Diamagnetism and the Landau bound combined

(a) A particle in the plane has H = Π² + V, where Π = p − A and ħ = 2m = 1. The field curl A is B = 6r², and V = r². Enclose its lowest energy E₀ over all angular momenta.
(b) As in (a), with V = 2r².

Bounds are rounded outwards (lower ones down, upper ones up). Gaps and percentages come from the rounded numbers as printed.

(a) As [Π₁, Π₂] = iB, Π² − B is a square. By the diamagnetic inequality also Π² ≥ div W − W² for any radial field W, with div W = W′ + W/r. Mixing them in shares θ and 1 − θ gives H ≥ U = V + θB + (1 − θ)(div W − W²).

θ = 1 has U = 7r², and so E₀ ≥ 0.

θ = 0 with W = r has
  U = r² + (2 − r²) = 2
so E₀ ≥ 2.

θ = 1/2 with W = 11r/4 has
  U = r² + (1/2)·6r² + (1/2)(11/2 − 121r²/16) = 7r²/32 + 11/4
  U − 11/4 = 7r²/32 ≥ 0
so E₀ ≥ 11/4 = 2.75.

Upper bound. Take A azimuthal, of size 3r³/2. Radial states see the potential 9r⁶/4 + r². Take ψ = (1 + 4r²/3)φ with φ = e^(−2r²), so that ψ′/φ = −16r³/3 − 4r/3. Averaging over the normalized φ², ⟨rⁿ⁺²⟩/⟨rⁿ⟩ = (n + 2)/8, so ⟨r²⟩ = 1/4, ⟨r⁴⟩ = 1/8, ⟨r⁶⟩ = 3/32, ⟨r⁸⟩ = 3/32 and ⟨r¹⁰⟩ = 15/128. Then
  norm = ⟨16r⁴/9 + 8r²/3 + 1⟩ = 2/9 + 2/3 + 1 = 17/9
  kinetic = ⟨256r⁶/9 + 128r⁴/9 + 16r²/9⟩ = 8/3 + 16/9 + 4/9 = 44/9
  potential = ⟨4r¹⁰ + 6r⁸ + 145r⁶/36 + 8r⁴/3 + r²⟩ = 15/32 + 9/16 + 145/384 + 1/3 + 1/4 = 255/128
and E₀ ≤ (44/9 + 255/128)/(17/9) = 7927/2176 < 3.643.

So 2.750 ≤ E₀ ≤ 3.643, a gap of 28% of ⟨Π²⟩ (3.21). Numerically (uncertified) E₀ ≈ 3.6201. On the same scale the lower bounds 0.000, 2.000 and 2.750 miss it by 113%, 50% and 27%, and the upper by 0.71%.

(b) θ = 1 has U = 8r², and so E₀ ≥ 0.

θ = 0 with W = 7r/5 has
  U = 2r² + (14/5 − 49r²/25) = r²/25 + 14/5
  U − 14/5 = r²/25 ≥ 0
so E₀ ≥ 14/5 = 2.8.

θ = 1/3 with W = 12r/5 has
  U = 2r² + (1/3)·6r² + (2/3)(24/5 − 144r²/25) = 4r²/25 + 16/5
  U − 16/5 = 4r²/25 ≥ 0
so E₀ ≥ 16/5 = 3.2.

Upper bound. Take A azimuthal, of size 3r³/2. Radial states see the potential 9r⁶/4 + 2r². Take ψ = (1 + r²)φ with φ = e^(−2r²), so that ψ′/φ = −4r³ − 2r. Averaging over the normalized φ², ⟨rⁿ⁺²⟩/⟨rⁿ⟩ = (n + 2)/8, so ⟨r²⟩ = 1/4, ⟨r⁴⟩ = 1/8, ⟨r⁶⟩ = 3/32, ⟨r⁸⟩ = 3/32 and ⟨r¹⁰⟩ = 15/128. Then
  norm = ⟨r⁴ + 2r² + 1⟩ = 1/8 + 1/2 + 1 = 13/8
  kinetic = ⟨16r⁶ + 16r⁴ + 4r²⟩ = 3/2 + 2 + 1 = 9/2
  potential = ⟨9r¹⁰/4 + 9r⁸/2 + 17r⁶/4 + 4r⁴ + 2r²⟩ = 135/512 + 27/64 + 51/128 + 1/2 + 1/2 = 1067/512
and E₀ ≤ (9/2 + 1067/512)/(13/8) = 3371/832 < 4.052.

So 3.200 ≤ E₀ ≤ 4.052, a gap of 26% of ⟨Π²⟩ (3.24). Numerically (uncertified) E₀ ≈ 4.0217. On the same scale the lower bounds 0.000, 2.800 and 3.200 miss it by 124%, 38% and 25%, and the upper by 0.94%.